Choosing moments to bound the energy of a C₁₂H₁₂ hydrocarbon with one square in the Pariser–Parr–Pople model

The molecule is C₁₂H₁₂, with the SMILES C=CC(=C)C(=C)C1=C(C=C)C=C1. Its 12 carbons, numbered in that order, have one π orbital each, and the 12 bonds are 1–2–3–4, 5–6, 7–8–9–10, 11–12, 3–5, 5–7, 7–12 and 8–11. The Hamiltonian is H = −t Σ hᵢⱼ + U Σ nᵢ↑nᵢ↓ + Σ Vᵢⱼ(nᵢ − 1)(nⱼ − 1), where hᵢⱼ = Σσ (c†ᵢσ cⱼσ + h.c.) hops along a bond. Here t = 2.4 eV and U = 11.13 eV. The geometry is idealized as flat, with bonds of 1.4 Å, regular rings, radial bonds from the rings and 120° angles in the chains; 1–2–3–5, 2–3–5–7, 3–5–7–8 and 7–8–9–10 are trans. The last sum has each pair of atoms once. At r Å apart, Vᵢⱼ is the Mataga–Nishimoto form U/(1 + Ur/14.4) rounded to 0.01 eV, which at the shortest distances gives 5.35 eV at 1.40 Å, 4.40 eV at 1.98 Å and 3.87 eV at 2.425 Å.

E₀ is the lowest energy of this finite lattice model with 12 π electrons. Which of 10 families of constraints raise a lower bound on it most?

Bounds are rounded outwards (lower ones down, upper ones up), and in the table of candidates, shares between 1.5% and 2% are rounded down. Unless stated otherwise, gaps and percentages come from the printed numbers.

The Hückel levels are ±5.713, ±4.521, ±2.921, ±2.400, ±1.319 and 0 (twice) eV, so 12 free electrons leave an open shell, with two in the two orbitals at 0 eV, at a total of −33.75 eV. With the interaction, the best determinant found, which breaks spin symmetry with |n↑ − n↓| up to 0.75, gives E₀ ≤ −18.362 eV, and a Lanczos vector of spin 0 over 853,776 determinants gives E₀ ≤ −20.643 eV. Their difference, 2.281 eV, serves as the correlation energy.

A ground state makes the matrix ⟨A†B⟩ positive semidefinite for A, B in any list of operators, and has ⟨A†(Σnᵢ − 12)⟩ = 0, so the least ⟨H⟩ under these conditions is a lower bound. The first list has 1, cᵢσ, nᵢ, nᵢ↑nᵢ↓, cᵢ↑cᵢ↓, the spins Sᵢ and their adjoints. Averaging over spin rotations and particle–hole conjugation leaves 312 unknown moments, and the bound is −33.751 eV, which up to rounding is no better than dropping the interaction. No state has the optimal moments found. They make atom 3 empty, single and double with probabilities p₀ = 0.000, p₁ = 1.000 and p₂ = 0.000, for which Cauchy–Schwarz limits √(⟨h₂₃⟩² + ⟨h₃₄⟩² + ⟨h₃₅⟩²) to √(8p₁)(√p₀ + √p₂) = 0.00, yet they have √(0.829² + 1.664² + 0.732²) = 2.00.

At atom 3 the equations of motion are
  [c₃↑, H] = −2.4c₂↑ − 2.4c₄↑ − 2.4c₅↑ + 11.13n₃↓c₃↑ + φc₃↑,
  [n₃↓c₃↑, H] = 11.13n₃↓c₃↑ + φn₃↓c₃↑ − 2.4(n₃↓c₂↑ − S⁻₃c₂↓ + c†₂↓c₃↑c₃↓) − 2.4(n₃↓c₄↑ − S⁻₃c₄↓ + c†₄↓c₃↑c₃↓) − 2.4(n₃↓c₅↑ − S⁻₃c₅↓ + c†₅↓c₃↑c₃↓),
where φ = 5.35(n₂ − 1) + 5.35(n₄ − 1) + 5.35(n₅ − 1) + 3.87(n₁ − 1) + … is the potential of the other atoms.
They suggest some of these 10 candidates, each taken together with adjoints, spin-rotated images and i ↔ j:
- Hubbard operators: nᵢ↓cᵢ↑ on the 12 atoms
- bond hops: c†ᵢσ cⱼσ′ on the 12 bonds
- bond pairs: cᵢσ cⱼσ′ on the 12 bonds
- spin-dressed electrons: Sᶻᵢcⱼ↑ + S⁻ᵢcⱼ↓ on the 12 bonds
- charge-dressed electrons: nᵢcⱼ↑ on the 12 bonds
- spin-3/2 operators: S⁺ᵢcⱼ↓ on the 12 bonds
- electron triples: cᵢ↑cᵢ↓cⱼ↑ on the 12 bonds
- distant hops: c†ᵢσ cₖσ′ on the 14 pairs i, k two bonds apart
- distant pairs: cᵢσ cₖσ′ on the 14 pairs i, k two bonds apart
- two-site density matrices: ρ ⪰ 0 on the 12 bonds

Each round tries every candidate left. The table gives the share of the remaining gap that it closes, and the best is kept. A row ends when its family is kept. We stop after six rounds. Figures for sets whose bounds aren't printed use unrounded values.

candidate | round 1 | round 2 | round 3 | round 4 | round 5 | round 6
Hubbard operators | 73% | 30% | 10% | 31%
bond hops | 77%
bond pairs | 43% | 15% | 10% | 30% | 18% | 9%
spin-dressed electrons | 0% | 40% | 21%
charge-dressed electrons | 54% | 5% | 1% | 4% | 22%
spin-3/2 operators | 0% | 5% | 0% | 0.1% | 1.8% | 0%
electron triples | 0% | 10% | 5% | 11% | 3% | 0.3%
distant hops | 0% | 59%
distant pairs | 0% | 0% | 0.1% | 0.1% | 0% | 0%
two-site density matrices | 33% | 3% | 5% | 15% | 9% | 4%

round | added | moments | largest block | seconds for the kept set | E₀ ≥ | gap/correlation energy
1 | bond hops | 678 | 25 | 0.5 | −23.627 | 131%
2 | distant hops | 1232 | 39 | 2.1 | −21.864 | 54%
3 | spin-dressed electrons | 1432 | 39 | 3.3 | −21.605 | 42%
4 | Hubbard operators | 1608 | 48 | 4.5 | −21.310 | 29%
5 | charge-dressed electrons | 2116 | 72 | 6.2 | −21.162 | 23%
6 | bond pairs | 2178 | 72 | 8.0 | −21.117 | 21%

The distant hops work together with the bond hops: they raise the bound by under 0.001 eV in round 1, but by 1.763 eV in round 2. Once the bond hops are in, the gain from Hubbard operators falls from 9.506 eV to 0.896 eV. Leaving one family out of the final set multiplies its gap by 2.5 (bond hops), 1.44 (distant hops), 1.95 (spin-dressed electrons), 1.35 (Hubbard operators), 1.16 (charge-dressed electrons) and 1.09 (bond pairs).

Here are some uncertified moments of the optima found, beside the trial state's. Some spin correlations are left out.

moment | round 1 | round 2 | round 6 | trial state
⟨n₁↑n₁↓⟩ | 0.112 | 0.115 | 0.118 | 0.120
⟨n₂↑n₂↓⟩ | 0.135 | 0.134 | 0.144 | 0.145
⟨n₃↑n₃↓⟩ | 0.144 | 0.145 | 0.160 | 0.162
⟨n₄↑n₄↓⟩ | 0.106 | 0.102 | 0.111 | 0.116
⟨n₅↑n₅↓⟩ | 0.140 | 0.150 | 0.159 | 0.165
⟨n₆↑n₆↓⟩ | 0.095 | 0.090 | 0.097 | 0.107
⟨n₇↑n₇↓⟩ | 0.110 | 0.118 | 0.135 | 0.135
⟨h₁₂⟩ | 1.496 | 1.534 | 1.568 | 1.588
⟨h₂₃⟩ | 0.867 | 0.819 | 0.753 | 0.716
⟨h₃₄⟩ | 1.379 | 1.363 | 1.431 | 1.479
⟨h₃₅⟩ | 0.840 | 0.789 | 0.721 | 0.655
⟨h₅₆⟩ | 1.293 | 1.252 | 1.287 | 1.374
⟨h₅₇⟩ | 0.988 | 0.980 | 0.933 | 0.852
⟨h₇₈⟩ | 0.926 | 0.781 | 0.759 | 0.745
⟨S₁·S₂⟩ | – | – | −0.481 | −0.490
⟨S₂·S₃⟩ | – | – | −0.121 | −0.105
⟨S₃·S₄⟩ | – | – | −0.414 | −0.429
⟨S₃·S₅⟩ | – | – | −0.106 | −0.084
⟨S₅·S₆⟩ | – | – | −0.355 | −0.385
⟨S₅·S₇⟩ | – | – | −0.195 | −0.160

With the multipliers checked in interval arithmetic, the families kept give −21.117 ≤ E₀ ≤ −20.643 eV. For the plain Hubbard model on the same graph, in units of t, here is the bracket with the first list and Hubbard operators, and the share of it that one more family closes.

model | Hubbard, U = 1t | Hubbard, U = 2t | Hubbard, U = 4t
E₀ ≤ | −11.498 | −9.449 | −6.627
E₀ ≥ | −11.843 | −10.118 | −7.692
bond hops | 0% | 1% | 4%
bond pairs | 0% | 0% | 0%
spin-dressed electrons | 64% | 63% | 60%
charge-dressed electrons | 11% | 14% | 15%
spin-3/2 operators | 0% | 0% | 0%
electron triples | 0% | 0% | 0%
distant hops | 0% | 0% | 0%
distant pairs | 0% | 0% | 0%
two-site density matrices | 0% | 0% | 0%